Order of two Bloch levels at X in a simple cubic lattice with space group Pn3̄m

A particle in the infinite continuum has H = −∇² + V, with

V = 0.5 C₁ + 2.5 C₂ − 0.6 C₃
C₁ = cos(x + y) − cos(x − y) + cyclic
C₂ = cos x cos y cos z
C₃ = cos 2x + cos 2y + cos 2z

Lengths are in units of a/2π and energies of (2πħ/a)²/2m, for a cube of side a. Reciprocal vectors G = (h, j, l) have integer entries, and |G|² = h² + j² + l².

At Bloch vector k = (1/2, 0, 0), sector A is even under (x, y, z) → (−x, −y, −z), and odd under (x, z, y) and (−x, y + π, z + π). Sector B is even under (x, z, y), and odd under (−x, y + π, z + π) and (x, −z + π, −y + π). Bound their lowest levels, E_A and E_B, and Δ = E_B − E_A. “+ cyclic” adds the two images, under x → y → z → x, of all the terms before it in its sum.

Bounds are rounded outwards (lower ones down, upper ones up). Percentages and bounds on Δ come from the printed numbers.

Term by term V ≥ −(0.5×6 + 2.5×1 + 0.6×3) = −7.3, and subdividing the cell proves V ≥ v = −4.31.

Sector A has symmetrized waves of kinetic energy 1.25, 2.25, 3.25, …, of which 18 are needed.

function | kinetic energy t | mean square
f₁ = cos(x/2) cos y − cos(x/2) cos z | 1.25 | 1/2
f₂ = sin(x/2) sin(y − z) | 2.25 | 1/4
f₃ = cos(3x/2) cos y − cos(3x/2) cos z | 3.25 | 1/2
f₄ = sin(3x/2) sin(y − z) | 4.25 | 1/4
f₅ = sin(x/2) sin 2y − sin(x/2) sin 2z | 4.25 | 1/2
f₆ = cos(x/2) cos(2y + z) − cos(x/2) cos(y + 2z) | 5.25 | 1/2
f₇ = cos(x/2) cos(2y − z) − cos(x/2) cos(y − 2z) | 5.25 | 1/2
f₈ = sin(3x/2) sin 2y − sin(3x/2) sin 2z | 6.25 | 1/2
f₉ = cos(5x/2) cos y − cos(5x/2) cos z | 7.25 | 1/2
f₁₀ = cos(3x/2) cos(2y + z) − cos(3x/2) cos(y + 2z) | 7.25 | 1/2
f₁₁ = cos(3x/2) cos(2y − z) − cos(3x/2) cos(y − 2z) | 7.25 | 1/2
f₁₂ = sin(5x/2) sin(y − z) | 8.25 | 1/4
f₁₃ = cos(x/2) cos 3y − cos(x/2) cos 3z | 9.25 | 1/2
f₁₄ = sin(5x/2) sin 2y − sin(5x/2) sin 2z | 10.25 | 1/2
f₁₅ = cos(5x/2) cos(2y + z) − cos(5x/2) cos(y + 2z) | 11.25 | 1/2
f₁₆ = cos(5x/2) cos(2y − z) − cos(5x/2) cos(y − 2z) | 11.25 | 1/2
f₁₇ = cos(3x/2) cos 3y − cos(3x/2) cos 3z | 11.25 | 1/2
f₁₈ = cos(7x/2) cos y − cos(7x/2) cos z | 13.25 | 1/2

C₁f₁ = f₂ + f₄ − (1/2) f₅ + (1/2) f₆ − (1/2) f₇ − (1/2) f₈
C₂f₁ = −(1/4) f₁ − (1/4) f₃ + (1/8) f₆ + (1/8) f₇ + (1/8) f₁₀ + (1/8) f₁₁
C₃f₁ = (1/2) f₁ + (1/2) f₃ − (1/2) f₆ − (1/2) f₇ + (1/2) f₉ + (1/2) f₁₃
Vf₁ = −0.925 f₁ + 0.5 f₂ − 0.925 f₃ + 0.5 f₄ − 0.25 f₅ + 0.8625 f₆ + 0.3625 f₇ − 0.25 f₈ − 0.3 f₉ + 0.3125 f₁₀ + 0.3125 f₁₁ − 0.3 f₁₃
C₁f₃ = −f₂ + (1/2) f₅ + (1/2) f₁₀ − (1/2) f₁₁ + f₁₂ − (1/2) f₁₄
C₂f₃ = −(1/4) f₁ + (1/8) f₆ + (1/8) f₇ − (1/4) f₉ + (1/8) f₁₅ + (1/8) f₁₆
C₃f₃ = (1/2) f₁ + (1/2) f₃ − (1/2) f₁₀ − (1/2) f₁₁ + (1/2) f₁₇ + (1/2) f₁₈
Vf₃ = −0.925 f₁ − 0.5 f₂ − 0.3 f₃ + 0.25 f₅ + 0.3125 f₆ + 0.3125 f₇ − 0.625 f₉ + 0.55 f₁₀ + 0.05 f₁₁ + 0.5 f₁₂ − 0.25 f₁₄ + 0.3125 f₁₅ + 0.3125 f₁₆ − 0.3 f₁₇ − 0.3 f₁₈

So f₁ has energy θ = 1.25 − 0.925 = 0.325, and squared couplings (after normalization) w₂ = 0.5²/2 = 0.125, w₃ = 0.925² = 0.855625, w₄ = 0.5²/2 = 0.125, w₅ = 0.25² = 0.0625, w₆ = 0.8625² = 4761/6400, w₇ = 0.3625² = 841/6400, w₈ = 0.25² = 0.0625, w₉ = 0.3² = 0.09, w₁₀ = 0.3125² = 25/256, w₁₁ = 0.3125² = 25/256 and w₁₃ = 0.3² = 0.09. Orthogonal to f₁ and f₃, H ≥ t + v ≥ 2.25 − 4.31 = −2.06. So E = −2.13 is a lower bound if the Schur complement of H − E on f₁ and f₃ is nonnegative. Each other function lowers that by at most the product of its couplings over t + v − E, which leaves 1/2 × [[a, b], [b, c]], with
a = 2.455 − 0.125/0.07 − 0.1875/2.07 − 0.8753125/3.07 − 0.0625/4.07 − 0.2853125/5.07 − 0.09/7.07 ≥ 0.209
c = 5.08 − 0.125/0.07 − 0.0625/2.07 − 0.1953125/3.07 − 0.695625/5.07 − 0.125/6.07 − 0.0625/8.07 − 0.2853125/9.07 − 0.09/11.07 ≥ 2.995
|b| = |−0.925 + 0.125/0.07 + 0.0625/2.07 − 0.3828125/3.07 − 0.375/5.07| ≤ 0.693
As a > 0 and ac ≥ b², E_A ≥ −2.13. From above, f₁ + u f₃ has energy (0.325 − 1.85 u + 2.95 u²)/(1 + u²), and u = 0.32 gives E_A ≤ 0.04.

Sector B starts at t = 1.25, 2.25, 3.25, …, of which 16 are needed.

function | t | mean square
g₁ = cos(x/2) cos y + cos(x/2) cos z | 1.25 | 1/2
g₂ = sin(x/2) sin(y + z) | 2.25 | 1/4
g₃ = cos(3x/2) cos y + cos(3x/2) cos z | 3.25 | 1/2
g₄ = sin(3x/2) sin(y + z) | 4.25 | 1/4
g₅ = sin(x/2) sin 2y + sin(x/2) sin 2z | 4.25 | 1/2
g₆ = cos(x/2) cos(2y + z) + cos(x/2) cos(y + 2z) | 5.25 | 1/2
g₇ = cos(x/2) cos(2y − z) + cos(x/2) cos(y − 2z) | 5.25 | 1/2
g₈ = sin(3x/2) sin 2y + sin(3x/2) sin 2z | 6.25 | 1/2
g₉ = cos(5x/2) cos y + cos(5x/2) cos z | 7.25 | 1/2
g₁₀ = cos(3x/2) cos(2y + z) + cos(3x/2) cos(y + 2z) | 7.25 | 1/2
g₁₁ = cos(3x/2) cos(2y − z) + cos(3x/2) cos(y − 2z) | 7.25 | 1/2
g₁₂ = sin(5x/2) sin(y + z) | 8.25 | 1/4
g₁₃ = sin(x/2) sin(2y + 2z) | 8.25 | 1/4
g₁₄ = cos(x/2) cos 3y + cos(x/2) cos 3z | 9.25 | 1/2
g₁₅ = sin(3x/2) sin(2y + 2z) | 10.25 | 1/4
g₁₆ = sin(x/2) sin(3y + z) + sin(x/2) sin(y + 3z) | 10.25 | 1/2

C₁g₁ = −g₂ − g₄ − (1/2) g₅ + (1/2) g₆ − (1/2) g₇ − (1/2) g₈
C₂g₁ = (1/4) g₁ + (1/4) g₃ + (1/8) g₆ + (1/8) g₇ + (1/8) g₁₀ + (1/8) g₁₁
C₃g₁ = (1/2) g₁ + (1/2) g₃ + (1/2) g₆ + (1/2) g₇ + (1/2) g₉ + (1/2) g₁₄
Vg₁ = 0.325 g₁ − 0.5 g₂ + 0.325 g₃ − 0.5 g₄ − 0.25 g₅ + 0.2625 g₆ − 0.2375 g₇ − 0.25 g₈ − 0.3 g₉ + 0.3125 g₁₀ + 0.3125 g₁₁ − 0.3 g₁₄
C₁g₂ = −(1/2) g₁ + (1/2) g₃ − (1/2) g₅ + (1/2) g₆ − (1/2) g₁₀ + (1/2) g₁₃
C₂g₂ = −(1/8) g₅ + (1/8) g₈ − (1/8) g₁₃ + (1/8) g₁₅
C₃g₂ = −(1/2) g₄ + (1/2) g₁₂ + (1/2) g₁₆
Vg₂ = −0.25 g₁ + 0.25 g₃ + 0.3 g₄ − 0.5625 g₅ + 0.25 g₆ + 0.3125 g₈ − 0.25 g₁₀ − 0.3 g₁₂ − 0.0625 g₁₃ + 0.3125 g₁₅ − 0.3 g₁₆

Here θ = 1.25 + 0.325 = 1.575, and w₂ = 0.5²/2 = 0.125, w₃ = 0.325² = 0.105625, w₄ = 0.5²/2 = 0.125, w₅ = 0.25² = 0.0625, w₆ = 0.2625² = 441/6400, w₇ = 0.2375² = 361/6400, w₈ = 0.25² = 0.0625, w₉ = 0.3² = 0.09, w₁₀ = 0.3125² = 25/256, w₁₁ = 0.3125² = 25/256 and w₁₄ = 0.3² = 0.09. Keeping g₁ and g₂, with E = −1.18 below 3.25 − 4.31:
a = 2.755 − 0.105625/0.12 − 0.1875/1.12 − 0.1253125/2.12 − 0.0625/3.12 − 0.2853125/4.12 − 0.09/6.12 ≥ 1.544
c = 1.715 − 0.0625/0.12 − (2313/6400)/1.12 − 0.0625/2.12 − (25/256)/3.12 − 0.0625/4.12 − (601/12800)/5.12 − (1777/12800)/7.12 ≥ 0.766
|b| = |−0.25 − 0.08125/0.12 − 0.065625/1.12 − 0.065625/2.12 + 0.078125/3.12 + 0.078125/4.12| ≤ 0.973
As a > 0 and ac ≥ b², E_B ≥ −1.18. From above, g₁ + u g₂ has energy (1.575 − 0.5 u + 1.125 u²)/(1 + 0.5 u²), and u = 0.61 gives E_B ≤ 1.43.

So far −1.22 ≤ Δ ≤ 3.56, which leaves the order open. Now let P project on a sector's n functions of least kinetic energy, listed above or not. Ritz's upper bound ignores the rest. Schur's lower bound keeps the couplings to them, but lowers V to −4.31 among them. Aronszajn's lowers W = V + 4.31 ≥ 0 to WP(PWP)⁻¹PW, and also bounds the second level, which Temple's inequality needs.

sector | n | Ritz (upper) | Schur | Aronszajn | Temple | (upper − best lower)/splitting | time
A | 1 | 0.33 | −2.16 | −2.08 | no bound | 175% | 5 ms
A | 3 | 0.01 | −0.89 | −0.72 | no bound | 53% | 4 ms
A | 7 | −0.21 | −0.50 | −0.45 | −0.81 | 17% | 5 ms
A | 18 | −0.339 | −0.366 | −0.363 | −0.436 | 1.7% | 6 ms
A | 41 | −0.35745 | −0.35805 | −0.35802 | −0.36185 | 0.041% | 10 ms
A | 93 | −0.3579375 | −0.3579392 | −0.3579391 | −0.3579602 | 0.00012% | 23 ms
B | 1 | 1.58 | −2.10 | −2.07 | no bound | 265% | 5 ms
B | 3 | 1.31 | −0.46 | −0.27 | no bound | 115% | 5 ms
B | 7 | 1.12 | 0.87 | 0.90 | −1.29 | 16% | 5 ms
B | 18 | 1.032 | 1.016 | 1.017 | 0.904 | 1.1% | 6 ms
B | 41 | 1.02142 | 1.02103 | 1.02104 | 1.01442 | 0.028% | 10 ms
B | 93 | 1.0211110 | 1.0211098 | 1.0211098 | 1.0210705 | 8.7×10⁻⁵% | 23 ms

Hence 1.3790473 ≤ Δ ≤ 1.3790501, and A is lower. Among all the levels at this k (uncertified), E_A is shared by bands 3 and 4 and E_B is shared by bands 7 and 8.

First-order perturbation theory gives Δ = 1.25. Second order gives 0.325 − 0.125/1 − 0.855625/2 − 0.1875/3 − 0.8753125/4 − 0.0625/5 − 0.2853125/6 − 0.09/8 ≈ −0.580 for A, which is provably too low, by about 16% of |Δ|. For B it gives 1.575 − 0.125/1 − 0.105625/2 − 0.1875/3 − 0.1253125/4 − 0.0625/5 − 0.2853125/6 − 0.09/8 ≈ 1.232, which is provably too high, by about 15% of |Δ|.

Against E_B ≈ 1.0211, at n = 7 the Ritz value, 1.1157, is 0.0946 too high and the Schur bound, 0.8781, is 0.1430 too low. The omitted part of the state has mean kinetic energy 7.9 and mean potential −1.3 (uncertified), where the bound assumes −4.31. Giving every omitted function the least of their kinetic energies, 6.25, makes the Schur bound 0.6223, which multiplies its error by 2.8. Using the floor −7.3 instead makes the Schur bound −1.2198, which multiplies its error by 16.